A band-filling lower bound for the Kondo lattice model on the honeycomb lattice with second-neighbour bonds at n = 1

Spin-½ electrons move on an infinite two-dimensional lattice with sites A and B in each cell. Each site i also has a localized spin ½, labelled i′. Each cell's bonds, with the far end's cell offset in brackets, are of two types:
  α (first neighbours): A–B, B–A(1,0), B–A(0,1), with t = 1
  β (second neighbours): A–A(1,0), B–B(1,0), A–A(0,1), B–B(0,1), A–A(1,−1), B–B(1,−1), with t = −0.3
Each site has nine bonds.

  H = −Σ_bonds t T_ij + Σ_sites J_K S_i·S_i′,

with T_ij = Σ_σ (c†_iσ c_jσ + h.c.), n_i = n_i↑ + n_i↓ and S_i the spin at i. Here J_K = 1.5. There is n = 1 electron per site, and e is the ground-state energy per site. How well does Pauli's principle for composite fermions bound e?

Bounds are rounded outwards (lower ones down, upper ones up). Gaps and percentages come from the printed numbers.

All sites are equivalent, so a ground state averaged over lattice symmetries and spin rotations has ⟨n_iσ⟩ = 1/2. Let F_i = (S_i′·σ)c_i, with σ the Pauli matrices, and y = S_i·S_i′. Summed over spin, c†F = 2y and F†F = (3/4)n_i − 2y. The mean anticommutators are 1 for c and 3/4 − 2⟨y⟩ for F, with no cross term, and ⟨y⟩ ≥ −3/4 makes the latter at most 9/4. For any μ and λ, H − (μ − 3λ/4)N is a quadratic form in (c, F), and each level ε of the hopping matrix gives it the block [[ε − μ, 0.375 + λ/2], [0.375 + λ/2, λ]]. Since 0 ≤ A†A ≤ {A, A†} for any sum A of these operators, the matching block of occupations lies between 0 and diag(1, 9/4). Its least energy f is the sum of the negative eigenvalues of that diagonal matrix times the form's block. They solve E² − τE + D = 0, with τ the product's trace and D its determinant. With both spins,
  e ≥ μ − 0.75λ + 2 avg f(ε),
where avg is the mean over the levels.

At wave vector k the levels solve ε² − (1.2 cos k₁ + 1.2 cos k₂ + 1.2 cos(k₁ − k₂))ε − 2.46 − 1.64 cos k₁ − 1.64 cos k₂ + 0.18 cos 2k₁ + 0.36 cos(k₁ + k₂) − 1.64 cos(k₁ − k₂) + 0.18 cos 2k₂ + 0.36 cos(2k₁ − k₂) + 0.36 cos(k₁ − 2k₂) + 0.18 cos(2k₁ − 2k₂) = 0. Let w sum the products of t over the walks of j steps from A to each site. By j:
    1: 1 on B(−1,0), B(0,−1), B; −0.3 on A(−1,0), A(−1,1), A(0,−1), A(0,1), A(1,−1), A(1,0). Σw² = 3.54.
    2: 3.54 on A; −1.2 on 6 sites; 1.18 on 6 sites; −0.6 on 6 sites; 0.18 on 6 sites; 0.09 on 6 sites. Σw² = 31.929.
    3: 7.7 on 3 sites; −5.724 on A; −4.905 on 6 sites; 3.62 on 3 sites; 2.35 on 6 sites; −1.962 on 6 sites; −1.062 on 6 sites; 0.81 on 6 sites; 0.54 on 3 sites; 0.27 on 6 sites; −0.081 on 12 sites; −0.027 on 6 sites. Σw² = 462.63216.
    4: 31.929 on A; −23.736 on 3 sites; 19.826 on 6 sites; −18.288 on 3 sites; −12.516 on 6 sites; 8.8688 on 6 sites; 6.1354 on 6 sites; −5.22 on 6 sites; −3.696 on 3 sites; −2.28 on 6 sites; 1.7496 on 12 sites; −0.648 on 3 sites; 0.6372 on 6 sites; −0.432 on 6 sites; −0.324 on 6 sites; −0.108 on 6 sites; 0.0486 on 6 sites; 0.0324 on 12 sites; 0.0081 on 6 sites. Σw² ≈ 7987.1.
The moment M_j = avg ε^j is (−1)^j w at the start, and M_2j = Σw². These and longer walks give M_1 = 0, M_2 = 3.54, M_3 = 5.724, M_4 = 31.929, M_5 = 106.8948, M_6 = 462.63216, M_7 ≈ 1870.0 and M_8 ≈ 7987.1. Numbers marked ≈ are rounded from exact fractions, which the later steps use.

A site's |t| add up to 4.8, so x = ε/4.8 lies in [−1, 1], and any polynomial p(x) ≤ f there gives a bound. It suffices that p ≤ 0, p ≤ τ and p² − τp + D ≥ 0, which exact root isolation confirms. The mean of x^j is M_j/4.8^j, shown rounded where it is long.
  μ = −0.2, λ = 0.1: τ = ε + 0.425, D = 0.225ε − 2313/6400, p = −2.743x² + 2.389x − 0.521, and −0.275 + 2(−0.521 − 2.743 × 59/384) gives e ≥ −2.1600.
  μ = −0.6, λ = 0.1: τ = ε + 0.825, D = 0.225ε − 1737/6400, p = 0.361x⁴ + 1.302x³ − 3.126x² + 1.76x − 0.298, and −0.675 + 2(−0.298 − 3.126 × 59/384 + 1.302 × 53/1024 + 0.361 × 0.060148) gives e ≥ −2.0534.
  μ = −0.6, λ = 0.1: τ = ε + 0.825, D = 0.225ε − 1737/6400, p = −1.347x⁶ − 0.537x⁵ + 3.108x⁴ + 0.815x³ − 3.688x² + 1.824x − 0.263, and −0.675 + 2(−0.263 − 3.688 × 59/384 + 0.815 × 53/1024 + 3.108 × 0.060148 − 0.537 × 0.041952 − 1.347 × 0.037826) gives e ≥ −2.0231.
For the last, with each entry rounded from its exact value:
ε | τ | D | roots | f | p
−4.8 | −3.975 | −1.351 | −4.290, 0.315 | −4.290 | −4.292
−3.6 | −2.775 | −1.081 | −3.121, 0.346 | −3.121 | −3.178
−2.4 | −1.575 | −0.811 | −1.984, 0.409 | −1.984 | −2.009
−1.2 | −0.375 | −0.541 | −0.947, 0.572 | −0.947 | −0.950
0 | 0.825 | −0.271 | −0.252, 1.077 | −0.252 | −0.263
1.2 | 2.025 | −0.001 | −0.001, 2.026 | −0.001 | −0.013
2.4 | 3.225 | 0.269 | 0.086, 3.139 | 0 | −0.015
3.6 | 4.425 | 0.539 | 0.125, 4.300 | 0 | −0.009
4.8 | 5.625 | 0.809 | 0.148, 5.477 | 0 | −0.088

Upper bounds come from trial states. Uncorrelated sites, filled at random so as to minimize just the on-site terms, have energy −1.125. A Fermi sea among frozen local spins (hardly any net spin) gives e ≤ −1.6310. Separate strips holding 4/9 of the bonds, in matrix-product states of bond dimension 50, give e ≤ −1.6095. A gap is the distance from a lower bound to −1.6310, relative to the energy −1.125 + 1.6310 = 0.5060 gained over the uncorrelated sites.

Higher degrees use longer walks:
highest degree allowed | μ | λ | lower bound | gap | seconds
2 | −0.2 | 0.1 | −2.1600 | 105% | 0.2
4 | −0.6 | 0.1 | −2.0534 | 83% | 0.2
6 | −0.6 | 0.1 | −2.0231 | 77% | 0.2
8 | −0.48 | 0.05 | −2.0004 | 73% | 0.2
12 | −0.49 | 0.05 | −1.9994 | 73% | 0.4
16 | −0.49 | 0.05 | −1.9988 | 73% | 0.5
24 | −0.49 | 0.05 | −1.9987 | 73% | 1

Bounding the two parts of H separately gives −1.5764 for the free band (at degree 24) and −1.125 for the on-site term, or −2.7014 together, a gap of 212%. The table's last row closes 66% of that. With λ = 0, which leaves out the identity for F†F, degree 24 gives −2.0190 in place of −1.9987.

Anderson's bound instead spreads one cell of H − μN over equivalent terms of an operator h on the sites A00 B00 A01 A10, numbered from 1, and takes its lowest level over all particle numbers. Sites are named by position, so B10 is site B of cell (1,0). The best weights, at μ = −0.98, round to
  h = −3(T_12 + T_23 + T_24)/3 + 1.8(T_13 + T_14 + T_34)/3 + 0.99(S_1·S_1′ + S_3·S_3′ + S_4·S_4′)/3 + 2.01 S_2·S_2′ + 1.68(n_1 + n_3 + n_4)/3 + 0.28 n_2.
With 0, 1, 2, … electrons the lowest levels are about 0.00, −2.02, −2.31, −2.506, −2.507, −2.28, −2.03, 0.41, 3.92. The proved minimum gives e ≥ [−2.5070 − 0.98 × 2]/2 = −2.2335.
Below, J_K varies, and new upper bounds are from mean-field states or uncorrelated sites.
J_K | separate parts | degree 24 | cluster | upper bound
0.375 | −1.8576 | −1.6144 | −1.7798 | −1.5783
0.75 | −2.1389 | −1.7031 | −1.9013 | −1.5894
1.5 | −2.7014 | −1.9987 | −2.2335 | −1.6310
3 | −3.8264 | −2.8219 | −3.0140 | −2.2500
6 | −6.0764 | −4.8117 | −4.9231 | −4.5000
The cluster never beats the degree-24 bound here.

Result: −1.9987 ≤ e ≤ −1.6310, a gap of 73%. The lower bound comes from band filling at degree 24, by a separate certificate that is not shown.